Gap of an XYZ ferromagnet at its factorizing field on the Lieb lattice

Spins ½ sit on the Lieb lattice (each corner site has 4 neighbours; each edge site has 2 neighbours). H sums a term h over the bonds: P + Q, where P projects on |↑↑⟩ − 2|↓↓⟩ and Q on the singlet. Bound the least nonzero level Δ in the limit of large tori.

All bounds are rounded outwards (lower ones down, upper ones up). The percentage width comes from the printed bounds.

In Pauli matrices, h = 1/2 − (9/20)XX′ − (1/20)YY′ − (3/20)(Z + Z′). The two uniform products of |↑⟩ ± (√2/2)|↓⟩ have zero energy, and overlap by 1/3 per site. This H also governs the second moments of a random circuit of Haar gates on sites of dimension 3.

Upper bounds. Call one ground state's spin 0 and the orthogonal spin 1. Then h gives 01 the energy 9/10 and 11 the energy 1/5, with amplitude −1/10 for 01 ↔ 10 and −√2/5 for 01 ↔ 11. Waves of a few flips become orthogonal to both ground states on large tori. One flip spread evenly over all sites costs 8/3 × 4/5 = 32/15. The normalized uniform waves of one flip on corner sites, one flip on edge sites and two on bonds have the matrix [[18/5,−√2/5,−2√2/5], [−√2/5,9/5,−2/5], [−2√2/5,−2/5,19/5]], whose lowest level gives Δ ≤ 1.65. The best one-flip Bloch wave found gives Δ ≤ 1.76. Bloch waves of all configurations within 1, 2, 3 moves of one flip (7, 23, 79 per cell, 0.03 s) give 1.65, 1.63, 1.62, and 90.5% of the best one's weight is on single flips. Allowing up to 5 moves gains nothing in the first 3 digits.

Lower bounds come from H² ≥ γH. In H², products of disjoint bonds are ≥ 0, and adjacent ones obey {h,h′} ≥ −c(h + h′), with c set by the worse parity sector of three spins:
on ↑↑↑, ↓↓↑, ↓↑↓, ↑↓↓: h + h′ = [[4,−4,0,−4], [−4,13,−5,0], [0,−5,10,−5], [−4,0,−5,13]]/10, {h,h′} = [[8,−28,40,−28], [−28,80,−65,41], [40,−65,50,−65], [−28,41,−65,80]]/100, c = 3/10
Also h² = h. So each bond is left with γ = 1 − 4 × 0.3 ≈ −0.20, which proves nothing.

Knabe's argument squares the star of bonds at each site, which counts each adjacent pair once and each h² twice. The star of 4 at corner sites has gap ≥ 0.765 (a root of 100x³ − 540x² + 833x − 366) and the star of 2 at edge sites has gap 7/10. Then each bond is left with γ = 0.765 + 0.7 − 1, and Δ ≥ 0.465.
The octagons of bonds have gap ≥ 0.891. Square each instead, with weight 1/2 so that no product is overcounted, correct the count of h², and pay c for the adjacent pairs left over. Then each bond is left with γ = 1 × 0.891 − 2 × 0.3, and Δ ≥ 0.291.

A semidefinite program instead splits H² − γH, sharing out its nearby products and each P and Q among clusters so that every cluster's operator is ≥ 0:
clusters added | shapes so far | unknown weights | Δ ≥ | seconds
three connected sites | 2 | 4 | fails (≈ −0.20) | 0.01
a site with its neighbours and all their mutual bonds | 3 | 7 | 0.465 | 0.02
loops of 8 sites | 4 | 15 | 0.905 | 0.5
all connected sets of 4 | 6 | 27 | 0.905 | 0.6
all connected sets of 5 | 11 | 69 | 1.07 | 0.6
Without the products of disjoint bonds, the last row would give 0.473.

So 1.07 ≤ Δ ≤ 1.62, a width of 34% of the upper bound.